Four bosons around a charge 26 in a plasma of screening length 5/26

In atomic units and in the continuum, four bosons around a fixed nucleus have H = Σ (pᵢ²/2 − 26y(rᵢ)) + Σ y(rᵢⱼ), with y = e^(−5.2r)/r and six pairs. Bound the lowest energy E.

Final and intermediate bounds are rounded outwards (lower ones down, upper ones up). Gaps come from the printed bounds.

1. Hulthén's potential. The s levels of Hulthén's −26δ/(e^(δr) − 1) are −(26/k − kδ/2)₊²/2, for k = 1, 2, …. The same formula with k > ℓ bounds the others, as lowering the centrifugal 1/r² to δ²/(4 sinh²(δr/2)) keeps it solvable. With δ = 5.2 that potential lies below −26y, so without repulsion E ≥ −4·23.4²/2 ≥ −1095.2.
δ = 10.4 fits better: with x = 5.2r, y exceeds δ/(e^(δr) − 1) by 5.2e^(−x)(1/x − 1/sinh x) ≤ 5.2x·e^(−x)/6 < 5.2/16. That costs at most 8.45 a particle, and E ≥ −4·(20.8²/2 + 8.45) ≥ −899.1.

2. Bazley's projection. That potential's ground state is (e^(−20.8r) − e^(−31.2r))/r, at −216.32, and everything else lies at least 212.94 higher. In it
⟨e^(5.2r)⟩ = (1/36.4 − 2/46.8 + 1/57.2)/(1/41.6 − 2/52 + 1/62.4) ≤ 1.386,
⟨r·e^(5.2r)⟩ = (1/36.4² − 2/46.8² + 1/57.2²)/(1/41.6 − 2/52 + 1/62.4) ≤ 0.09188.
As 1/y(r₁₂) ≤ (r₁ + r₂)e^(5.2(r₁ + r₂)), Cauchy–Schwarz makes y(r₁₂) at least 1/(2·1.386·0.09188) ≥ 3.926 times the projector on two such orbitals. With n particles in the orbital, the extra energy is at least 6·3.926 (n = 4), 3·3.926 + 212.94 (n = 3), 3.926 + 2·212.94 (n = 2), 3·212.94 (n = 1) or 4·212.94 (n = 0). So E ≥ −899.1 + 6·3.926 ≥ −875.6.

3. Trial states. In e^(−26r), ⟨y(r)⟩ = 4·26³/57.2² ≥ 21.4876. The distance u = r₁₂ has the density (8788u² + 456976u³ + 23762752u⁴/3)e^(−52u), so ⟨y(r₁₂)⟩ = 26³/(2·57.2²) + 2·26⁴/57.2³ + 4·26⁵/57.2⁴ ≤ 12.010. Hence E ≤ 4·(26²/2 − 26·21.4876) + 6·12.010 ≤ −810.6.
In e^(−24.4r), ⟨y(r)⟩ = 4·24.4³/54² ≥ 19.9270 and ⟨y(r₁₂)⟩ = 24.4³/(2·54²) + 2·24.4⁴/54³ + 4·24.4⁵/54⁴ ≤ 11.062. Hence E ≤ 4·(24.4²/2 − 26·19.9270) + 6·11.062 ≤ −815.3.

Result: −875.6 ≤ E ≤ −815.3. Relative to the trial state's total binding, 815.3, the gaps are 34.3% (δ = 5.2), 10.3% (δ = 10.4) and 7.4% (Bazley). With one particle fewer the energy is at least −3·(216.32 + 8.45) + 3·3.926 ≥ −662.6, so the last one is bound by at least 152.7.

Second case. Four bosons around a fixed nucleus have H = Σ (pᵢ²/2 − 26y(rᵢ)) + Σ y(rᵢⱼ), with y = e^(−9.1r)/r and six pairs.

1. Hulthén's potential. With δ = 9.1 that potential lies below −26y, so without repulsion E ≥ −4·21.45²/2 ≥ −920.3.
δ = 18.2 fits better: with x = 9.1r, y exceeds δ/(e^(δr) − 1) by 9.1e^(−x)(1/x − 1/sinh x) ≤ 9.1x·e^(−x)/6 < 9.1/16. That costs at most 14.79 a particle, and E ≥ −4·(16.9²/2 + 14.79) ≥ −630.4.

2. Bazley's projection. That potential's ground state is (e^(−16.9r) − e^(−35.1r))/r, at −142.805, and everything else lies at least 142.805 higher. In it
⟨e^(9.1r)⟩ = (1/24.7 − 2/42.9 + 1/61.1)/(1/33.8 − 2/52 + 1/70.2) ≤ 1.906,
⟨r·e^(9.1r)⟩ = (1/24.7² − 2/42.9² + 1/61.1²)/(1/33.8 − 2/52 + 1/70.2) ≤ 0.1528.
As 1/y(r₁₂) ≤ (r₁ + r₂)e^(9.1(r₁ + r₂)), Cauchy–Schwarz makes y(r₁₂) at least 1/(2·1.906·0.1528) ≥ 1.716 times the projector on two such orbitals. With n particles in the orbital, the extra energy is at least 6·1.716 (n = 4), 3·1.716 + 142.805 (n = 3), 1.716 + 2·142.805 (n = 2), 3·142.805 (n = 1) or 4·142.805 (n = 0). So E ≥ −630.4 + 6·1.716 ≥ −620.2.

3. Trial states. In e^(−26r), ⟨y(r)⟩ = 4·26³/61.1² ≥ 18.8320. The distance u = r₁₂ has the density (8788u² + 456976u³ + 23762752u⁴/3)e^(−52u), so ⟨y(r₁₂)⟩ = 26³/(2·61.1²) + 2·26⁴/61.1³ + 4·26⁵/61.1⁴ ≤ 9.7709. Hence E ≤ 4·(26²/2 − 26·18.8320) + 6·9.7709 ≤ −547.9.
In e^(−23.3r), ⟨y(r)⟩ = 4·23.3³/55.7² ≥ 16.3086 and ⟨y(r₁₂)⟩ = 23.3³/(2·55.7²) + 2·23.3⁴/55.7³ + 4·23.3⁵/55.7⁴ ≤ 8.3034. Hence E ≤ 4·(23.3²/2 − 26·16.3086) + 6·8.3034 ≤ −560.4.

Result: −620.2 ≤ E ≤ −560.4. Relative to the trial state's total binding, 560.4, the gaps are 64.2% (δ = 9.1), 12.5% (δ = 18.2) and 10.7% (Bazley). With one particle fewer the energy is at least −3·(142.805 + 14.79) + 3·1.716 ≥ −467.7, so the last one is bound by at least 92.7.

Third case. Four bosons around a fixed nucleus have H = Σ (pᵢ²/2 − 26y(rᵢ)) + Σ y(rᵢⱼ), with y = e^(−13r)/r and six pairs.

1. Hulthén's potential. With δ = 13 that potential lies below −26y, so without repulsion E ≥ −4·19.5²/2 = −760.5.
δ = 26 fits better: with x = 13r, y exceeds δ/(e^(δr) − 1) by 13e^(−x)(1/x − 1/sinh x) ≤ 13x·e^(−x)/6 < 13/16. That costs at most 21.13 a particle, and E ≥ −4·(13²/2 + 21.13) ≥ −422.6.

2. Bazley's projection. That potential's ground state is (e^(−13r) − e^(−39r))/r, at −84.5, and everything else lies at least 84.5 higher. In it
⟨e^(13r)⟩ = (1/13 − 2/39 + 1/65)/(1/26 − 2/52 + 1/78) = 3.2,
⟨r·e^(13r)⟩ = (1/13² − 2/39² + 1/65²)/(1/26 − 2/52 + 1/78) ≤ 0.3775.
As 1/y(r₁₂) ≤ (r₁ + r₂)e^(13(r₁ + r₂)), Cauchy–Schwarz makes y(r₁₂) at least 1/(2·3.2·0.3775) ≥ 0.4139 times the projector on two such orbitals. With n particles in the orbital, the extra energy is at least 6·0.4139 (n = 4), 3·0.4139 + 84.5 (n = 3), 0.4139 + 2·84.5 (n = 2), 3·84.5 (n = 1) or 4·84.5 (n = 0). So E ≥ −422.6 + 6·0.4139 ≥ −420.2.

3. Trial states. In e^(−26r), ⟨y(r)⟩ = 4·26³/65² = 16.64. The distance u = r₁₂ has the density (8788u² + 456976u³ + 23762752u⁴/3)e^(−52u), so ⟨y(r₁₂)⟩ = 26³/(2·65²) + 2·26⁴/65³ + 4·26⁵/65⁴ = 8.0704. Hence E ≤ 4·(26²/2 − 26·16.64) + 6·8.0704 ≤ −330.1.
In e^(−22r), ⟨y(r)⟩ = 4·22³/57² ≥ 13.1092 and ⟨y(r₁₂)⟩ = 22³/(2·57²) + 2·22⁴/57³ + 4·22⁵/57⁴ ≤ 6.1214. Hence E ≤ 4·(22²/2 − 26·13.1092) + 6·6.1214 ≤ −358.6.

Result: −420.2 ≤ E ≤ −358.6. Relative to the trial state's total binding, 358.6, the gaps are 112% (δ = 13), 17.8% (δ = 26) and 17.2% (Bazley). With one particle fewer the energy is at least −3·(84.5 + 21.13) + 3·0.4139 ≥ −315.7, so the last one is bound by at least 42.9.